Closed-form bounds for a benzenoid C₃₄H₂₀ hydrocarbon of eight rings in the Hubbard model

The molecule is C₃₄H₂₀, with the SMILES c1ccc2cc3c(ccc4c5cc6ccc7c8ccccc8ccc7c6cc5ccc34)cc2c1. Its 34 carbons, numbered in that order, have one π orbital each, and the 41 bonds are 1–2–…–31, 32–33–34, 1–34, 4–33, 6–31, 7–32, 10–31, 11–28, 13–26, 16–25 and 17–22. The Hamiltonian is H = −t Σ hᵢⱼ + U Σ nᵢ↑nᵢ↓, where hᵢⱼ = Σσ (c†ᵢσ cⱼσ + h.c.) hops along a bond. Here t = 1 and U = 2.4, so energies are in units of t.

We bracket E₀, the lowest energy of this finite lattice model with 34 π electrons, from the bond graph and its spectrum. Working figures are rounded, while bounds come from interval arithmetic.

Bounds are rounded outwards (lower ones down, upper ones up), and working figures to the nearest. Gaps and percentages come from the printed bounds.

The graph is bipartite, with the 17 atoms 1, 3, 5, 7, 9, 11, 13, 15, 17, 19, 21, 23, 25, 27, 29, 31 and 33 on one sublattice and 17 on the other, so by Lieb's theorem the ground state has spin 0. Its adjacency matrix A has no zero eigenvalues, and the eigenvalues are ±x, where y = x² solves y¹⁷ − 41y¹⁶ + 758y¹⁵ − … − 1681 = 0. So x = 2.5679, 2.4641, 2.2856, 2.0779, 1.8324, 1.6033, 1.5136, 1.4814, 1.3812, 1.2379, 1.1994, 1.0584, 0.9267, 0.7568, 0.7405, 0.5272 and 0.3484. Dropping the repulsion gives E₀ ≥ −2Σx ≥ −48.006.

Langer and Mattis's bound splits H − 20.4 by spin, into two copies of Tσ + 0.6Σsᵢ(nᵢσ − ½), where Tσ is one spin's hopping and sᵢ = 2nᵢ,−σ − 1 = ±1 is conserved. With s the diagonal matrix of those signs, each is at least −½tr√(A² + 0.36 − 0.6(As + sA)). Changing sign on one sublattice reverses only the last term, so by concavity it can be dropped:
E₀ ≥ 20.4 − tr√(A² + 0.36) ≈ 20.4 − 2(2.6371 + 2.5361 + 2.3630 + 2.1628 + 1.9281 + 1.7119 + 1.6282 + 1.5983 + 1.5059 + 1.3756 + 1.3411 + 1.2166 + 1.1040 + 0.9658 + 0.9531 + 0.7987 + 0.6938) = −32.6402, and the certified bound is E₀ ≥ −32.641.

Counting closed walks avoids the eigenvalues. From tr A² = 82, Jensen's inequality gives E₀ ≥ 20.4 − 34√(41/17 + 0.36) ≥ −36.206. The graph has 41 bonds, 62 two-bond paths, 94 three-bond paths, 14 three-armed stars and eight 6-cycles, so tr A⁴ = 2×41 + 4×62 = 330 and tr A⁶ = 2×41 + 12×62 + 6×94 + 12×14 + 12×8 = 1654. The Gauss rule with these moments of y = x² has nodes at the roots of 562y² − 3647y + 3341, 1.104 and 5.385, with weights 23.614 and 10.386. It can only overestimate √(y + 0.36), whose fourth derivative is negative, so E₀ ≥ −33.066, which recovers 88% of the 3.565 that Jensen lost.

For upper bounds, let the two spins fill the negative levels of −A with opposite staggered potentials ±Δ. At Δ = 0.4, with ω = √(x² + Δ²), each eigenvalue ±x contributes −x²/ω to the hopping energy and Δ/ω to the total staggered moment.

x | eigenvalues | ω | x²/ω | Δ/ω
2.5679 | 2 | 2.599 | 2.537 | 0.154
2.4641 | 2 | 2.496 | 2.433 | 0.160
2.2856 | 2 | 2.320 | 2.252 | 0.172
2.0779 | 2 | 2.116 | 2.040 | 0.189
1.8324 | 2 | 1.876 | 1.790 | 0.213
1.6033 | 2 | 1.652 | 1.556 | 0.242
1.5136 | 2 | 1.566 | 1.463 | 0.255
1.4814 | 2 | 1.534 | 1.431 | 0.261
1.3812 | 2 | 1.438 | 1.327 | 0.278
1.2379 | 2 | 1.301 | 1.178 | 0.307
1.1994 | 2 | 1.264 | 1.138 | 0.316
1.0584 | 2 | 1.131 | 0.990 | 0.354
0.9267 | 2 | 1.009 | 0.851 | 0.396
0.7568 | 2 | 0.856 | 0.669 | 0.467
0.7405 | 2 | 0.842 | 0.651 | 0.475
0.5272 | 2 | 0.662 | 0.420 | 0.604
0.3484 | 2 | 0.530 | 0.229 | 0.755

The hopping energy is −45.910, and the moment per atom is m = 0.3293. Each atom's double occupancy is (1 − mᵢ²)/4, and uneven moments only lower the total, so this spin-density wave's repulsion is at most 20.4(1 − m²) ≈ 18.188, and E₀ ≤ −27.721. A self-consistent unrestricted determinant reaches −27.773, with |n↑ − n↓| = 0.45 (32), 0.43 (5), 0.42 (12, 27), 0.40 (8), 0.39 (29), 0.38 (14), 0.37 (3, 9, 23, 30, 34), 0.36 (15), 0.34 (24), 0.33 (1, 2, 21), 0.32 (18), 0.29 (10, 19, 20, 31), 0.27 (6, 11, 16, 25), 0.26 (7, 26, 28), 0.25 (4, 13, 33), 0.23 (17) and 0.22 (22) on the atoms in brackets.

The free determinant Φ can also be mixed with Σ(nᵢ↑ − ½)(nᵢ↓ − ½)Φ. Φ's bond orders pᵢⱼ = (sign A)ᵢⱼ run from 0.463 on 6–31 to 0.760 on 14–15. Before rounding, they have Σp⁴ = 5.6806 over all pairs and Σp³ = 8.8127 over bonds. By Wick's theorem the new state has norm² v = (34 + 2×5.6806)/16 = 2.8351, and lies (48.0054 + 2×8.8127)/(4v) = 5.7873 above Φ. This two-state mixture has about −27.6054 + 2.89365 − √(2.89365² + 5.76v), and gives E₀ ≤ −29.682.

With the two-state mixture, −32.641 ≤ E₀ ≤ −29.682, a gap of 10% of that state's binding energy from separate atoms. Redoing the closed-form constructions at other U, with Δ retuned (to 0, the free determinant, for U ≤ 2), gives:

U | E₀ ≥ | ≤ spin-density wave | ≤ two-state mixture | gap to the best of these
0.5 | −44.005 | −43.755 | −43.875 | 0.30%
1 | −40.476 | −39.505 | −39.960 | 1.3%
2 | −34.615 | −31.005 | −32.552 | 6.3%
4 | −26.320 | −18.768 | −18.442 | 40%
8 | −17.148 | −10.004 | 9.111 | 71%
16 | −9.689 | −5.092 | 63.793 | 90%